Weighted clusters for the spin-1 XY model on the kagome lattice, Δ = 0

Spins 1 sit on the infinite kagome lattice (3.6.3.6). Its 2D cell has three sites (A1 to A3), and A2(0,1) is A2 shifted by (0,1) cells. Each cell's six bonds are equivalent, with J = 1: A1–A2, A1–A2(0,1), A1–A3, A1–A3(−1,1), A2–A3, A2–A3(−1,0).
H = Σ J (SˣᵢSˣⱼ + SʸᵢSʸⱼ + Δ SᶻᵢSᶻⱼ) counts each bond once, with Δ = 0 and ħ = 1. Bound the ground-state energy per site, e.

Bounds are rounded outwards (lower ones down, upper ones up), and the levels in the term-by-term sum down; a tiny safety margin can shift even round values. Gaps and percentages come from the printed numbers.

Let t be the mean of ⟨SˣSˣ + SʸSʸ⟩ over the bonds and z that of ⟨SᶻSᶻ⟩ over the bonds. Then e = 2t. One bond splits by its total Sᶻ, with levels ±√2, 0, −1, 1, 0. Term by term, e ≥ −2 × 1.4143 = −2.8286.

Any state bounds e from above. These repeat a unit along the given cell vectors, perhaps with commuting or disjoint gates on top, so that interval arithmetic can evaluate them on the infinite lattice.
optimized unit | repeated by | e ≤
three unentangled spins | (1,0) (0,1) | −1 + 10⁻⁶
three spins with 6 commuting gates exp(−iθSᶻSᶻ), one a bond, in local axes | (1,0) (0,1) | −1.0407
two 9-site clusters | (3,−3) (1,1) | −1.0327
one 9-site cluster joined by two 3-site gates | (1,1) (1,−2) | −1.0510

For Anderson's cluster bound, spread one cell's total couplings, 6 for t and 0 for z, over the matching terms in a cluster, to make an operator W. Averaged over its symmetry copies, ⟨W⟩ = 3e in the ground state, so e ≥ λ/3 for its lowest eigenvalue λ. The weights can be tuned, and other terms added with weights that cancel over equivalent places, since neither changes that average. These are five of 21 clusters tried with tuned weights, each the best trade-off of bound and simplicity in its size range, except III, picked as a weaker contrast:
I, A1 with three of its four neighbours: A1, A2, A3, A2(0,1)
II, A1 with its four neighbours: A1, A2, A3, A2(0,1), A3(−1,1)
III, a hexagon: A1, A3, A2(1,0), A1(1,0), A3(0,1), A2(0,1)
IV, a triangle with four of its six neighbours: A1, A2, A3, A1(1,−1), A3(−1,1), A2(1,0), A2(0,1)
V, a triangle with its six neighbours: A1, A2, A3, A1(0,−1), A2(1,0), A2(0,1), A3(−1,0), A1(1,−1), A3(−1,1)

The table has certified lower bounds on e, with the number of free weights in brackets. The gap is from a row's best bound to the best trial state's energy, relative to that energy's magnitude, 1.0510.
cluster | sites | bonds | equal weights | tuned weights | added one- and two-site terms | added three-site terms | gap | seconds
I | 4 | 4 | −1.4834 | −1.2634 (6) | −1.2095 (12) | −1.2032 (20) | 14% | 0.2
II | 5 | 6 | −1.1764 | −1.1505 (2) | −1.1391 (4) | −1.1366 (6) | 8.1% | 0.5
III | 6 | 6 | −2.2810 | none free | none free | none free | 117% | 0.2
IV | 7 | 9 | −1.1804 | −1.1358 (8) | −1.1150 (21) | −1.1084 (69) | 5.5% | 4
V | 9 | 12 | −1.1749 | −1.1086 (4) | −1.1073 (7) | not run | 5.4% | 12
On V, tuned weights close 54% of the gap from −1.1749 and added one- and two-site terms 1.0%. The 5 sites of II beat the 6 of III by 1.1444.

Number the sites of V from 1 to 9. Each row's terms share its weight evenly.
for | terms | equal weight | mean in a ground state of that W | tuned weight
t | 1–2, 1–3, 2–3 | 1.5 | −0.468 | 3.64
t | 1–6, 1–9, 2–4, 2–7, 3–5, 3–8 | 3 | −0.612 | 1.65
t | 4–7, 5–8, 6–9 | 1.5 | −0.658 | 0.71
z | 1–2, 1–3, 2–3 | 0 | −0.078 | −0.52
z | 1–6, 1–9, 2–4, 2–7, 3–5, 3–8 | 0 | −0.233 | 0.77
z | 4–7, 5–8, 6–9 | 0 | −0.342 | −0.25
Equal weights let t be −0.658 on 4–7 but −0.468 on the equivalent 1–2. Tuning gives these two terms the weights 0.24 and 1.2, and both means become −0.554 in a mixture of the tuned W's lowest states. For total Sᶻ = 0, 1, 2, 3, 4, W's lowest levels are −3.3264, −3.3132, −3.2878, −3.2589, −3.1771, and no other sector goes below the least of them. With these rounded weights, interval Cholesky factorization proves W ≥ −3.3265, so e ≥ −1.1089. The table's −1.1086 comes from a separate certificate, with the weights tuned to seven decimals.

That optimum still tells apart operators that the lattice makes equivalent. Added terms equalize the set below, the best of up to four tried, using two of the three further free weights.
added terms | mean beforehand | weight
(Sᶻ₁)²(Sᶻ₂)², (Sᶻ₁)²(Sᶻ₃)², (Sᶻ₂)²(Sᶻ₃)² | 0.307 | −0.041
(Sᶻ₁)²(Sᶻ₆)², (Sᶻ₁)²(Sᶻ₉)², (Sᶻ₂)²(Sᶻ₇)², (Sᶻ₂)²(Sᶻ₄)², (Sᶻ₃)²(Sᶻ₅)², (Sᶻ₃)²(Sᶻ₈)² | 0.309 | 0.204
(Sᶻ₄)²(Sᶻ₇)², (Sᶻ₆)²(Sᶻ₉)², (Sᶻ₅)²(Sᶻ₈)² | 0.267 | −0.163
The six earlier weights are now 3.625, 1.643, 0.732, −0.544, 0.799, −0.255. With this rounding, W ≥ −3.3223, so e ≥ −1.1075, a gain of 0.0014. The table's −1.1073 comes from a separate certificate, with all seven free weights tuned to seven decimals.

The best lower bound is the table's entry for V with added one- and two-site terms, whose certificate isn't printed. So −1.1073 ≤ e ≤ −1.0510, which is 0.0510 to 0.1073 below the unentangled state's −1. Diagonalizing 9 sites with periods (1,1) (1,−2) gives an uncertified −1.0892.
uncertified mean | optimum of cluster V | best trial state | difference × coefficient in e
t | −0.5536 | −0.5255 | 0.0562
z | −0.1564 | −0.0883 | 0.0000
The last column adds up to 0.0562, which differs from cluster V's gap of 0.0563 owing to rounding.

Retuning cluster IV, without added terms, at other values of Δ gives these bounds, beside its uncertified means:
Δ | e ≥ | t | z
−0.6 | −1.2001 | 0.00 | 1.00
−0.4 | −1.0208 | −0.56 | −0.11
−0.2 | −1.0729 | −0.57 | −0.14
0.2 | −1.2068 | −0.57 | −0.19
0.4 | −1.2841 | −0.56 | −0.20
0.8 | −1.4592 | −0.54 | −0.24
Used as a trial state at another Δ, the original ground state has energy e + (2z)(Δ), which can't be below that row's bound. Since e ≤ −1.0510, Δ = 0.8 gives z ≥ (−1.4592 + 1.0510)/1.6 ≥ −0.256 and Δ = −0.4 gives z ≤ (−1.0208 + 1.0510)/(−0.8) ≤ −0.037.